The mean radius and inner probability of an electron screened by a frozen 1s cloud, for l = 1

One particle moves in the 3D continuum with H = −½∇² + V, where V = −7/r + (−1/r − 8) exp(−16r). Its lowest state with angular momentum l = 1 is ψ, with energy E₀. Enclose the mean radius ⟨r⟩ and the inner probability P that r < 1/2, using trial functions that are r exp(−κr) times a polynomial of n terms. Bounds are rounded outwards. Widths are taken from the printed bounds; other table entries, intermediate steps and diagnostics use unrounded values.

The bound τ is rounded up, except where it multiplies another number. The table's energies E are rounded up too.

The cloud's potential is positive, so V ≥ −8/r, and the second l = 1 level is at least that Coulomb problem's, β = −32/9.

Take the radial trial function φ = (1 + r/10)g, with g = r exp(−11r/3). Averages over the density g²r² are [rᵏ exp(−μr)] = (644204/729)(k + 4)!/(22/3 + μ)^(k + 5). Hφ = hg, with h = 2/(15r) − 569/90 − 121r/180 + (−1/r − 81/10 − 4r/5) exp(−16r). The squared norm is 1 + 3/22 + 27/4840 = 5527/4840, while [(1 + r/10)h] ≈ 11/45 − 2839/450 − 587/660 − 3/80 − 0.01788710 − 0.02514416 − 0.001057894 − 1.351702×10⁻⁵ ≈ −7.03544 and [h²] ≈ 43.3899. So E ≈ −6.1609, which before rounding leaves the variance σ² ≈ 0.039345. By Temple and Eckart, φ's angle to ψ has tan θ ≤ τ = σ/(β − E) = 0.19835/2.6054 ≈ 0.0762.

A small angle alone does not bound an unbounded A. But expanding ⟨ψ|A|φ⟩ about either state shows that their means differ by at most τ(Δ + Δ_ψ), where Δ and Δ_ψ are the standard deviations of A in φ and ψ. For A = r, φ has ⟨A⟩ = 85047/121594 ≈ 0.6994 and ⟨A²⟩ = 392472/668767, so Δ = 0.3125. The gap limits ψ's spread: Aψ's excited part has the energy ½⟨A′²⟩, so Δ_ψ² ≤ ⟨A′²⟩/(2(β − E)) ≤ 0.4381². So ⟨A⟩ ≤ 0.6994 + 0.07613×(0.3125 + 0.4381) ≈ 0.7566. From below, A ≥ 0 is enough (Weinhold): ⟨A⟩ ≥ ⟨ψ|A|φ⟩²/0.6994 ≥ (0.6994 − 0.07613×0.3125)²/(0.6994(1 + τ²)) ≈ 0.6489.

In φ, P = 1 − 27.839 exp(−11/3) ≈ 0.2884 = sin²(0.5669). A projector's angle changes by at most θ ≤ 0.07599, so P lies in [0.222, 0.360].

Each row takes the round κ with the least τ, in a range set by a numerical estimate of ⟨r⟩, with round coefficients up to n = 2 and Ritz vectors beyond, all evaluated in exact rationals. The times leave out the search:
n | κ | ms | E | σ | τ | ⟨r⟩ in φ | in ψ | P in φ | in ψ
1 | 7/2 | 0.6 | −6.16090 | 0.252 | 0.0966 | 0.7143 | [0.647, 0.788] | 0.2746 | [0.193, 0.365]
2 | 11/3 | 1 | −6.16094 | 0.198 | 0.0762 | 0.6994 | [0.648, 0.757] | 0.2884 | [0.222, 0.360]
3 | 13/3 | 2 | −6.16177 | 0.0763 | 0.0293 | 0.7070 | [0.688, 0.730] | 0.2812 | [0.255, 0.308]
4 | no smaller τ found | – | – | – | – | – | – | – | –
6 | 5 | 6 | −6.16202 | 0.0315 | 0.0121 | 0.7083 | [0.700, 0.718] | 0.2813 | [0.270, 0.293]
8 | 5 | 11 | −6.16203 | 0.00423 | 0.00163 | 0.7084 | [0.7073, 0.7096] | 0.2814 | [0.2799, 0.2829]
12 | 13/2 | 18 | −6.16203 | 0.000393 | 0.000151 | 0.70836 | [0.70826, 0.70848] | 0.28136 | [0.28122, 0.28150]

The last intervals are 0.031% and 0.10% of their middles wide. Finite differences (uncertified) give ⟨r⟩ = 0.7084 and P = 0.2814, and the rest of the spectrum from −2.74, so β keeps 76% of the gap. The worked φ's true tan θ is 0.015, against 0.077. For ⟨r⟩, the true Δ_ψ is 0.318, against the last row's bound of 0.438.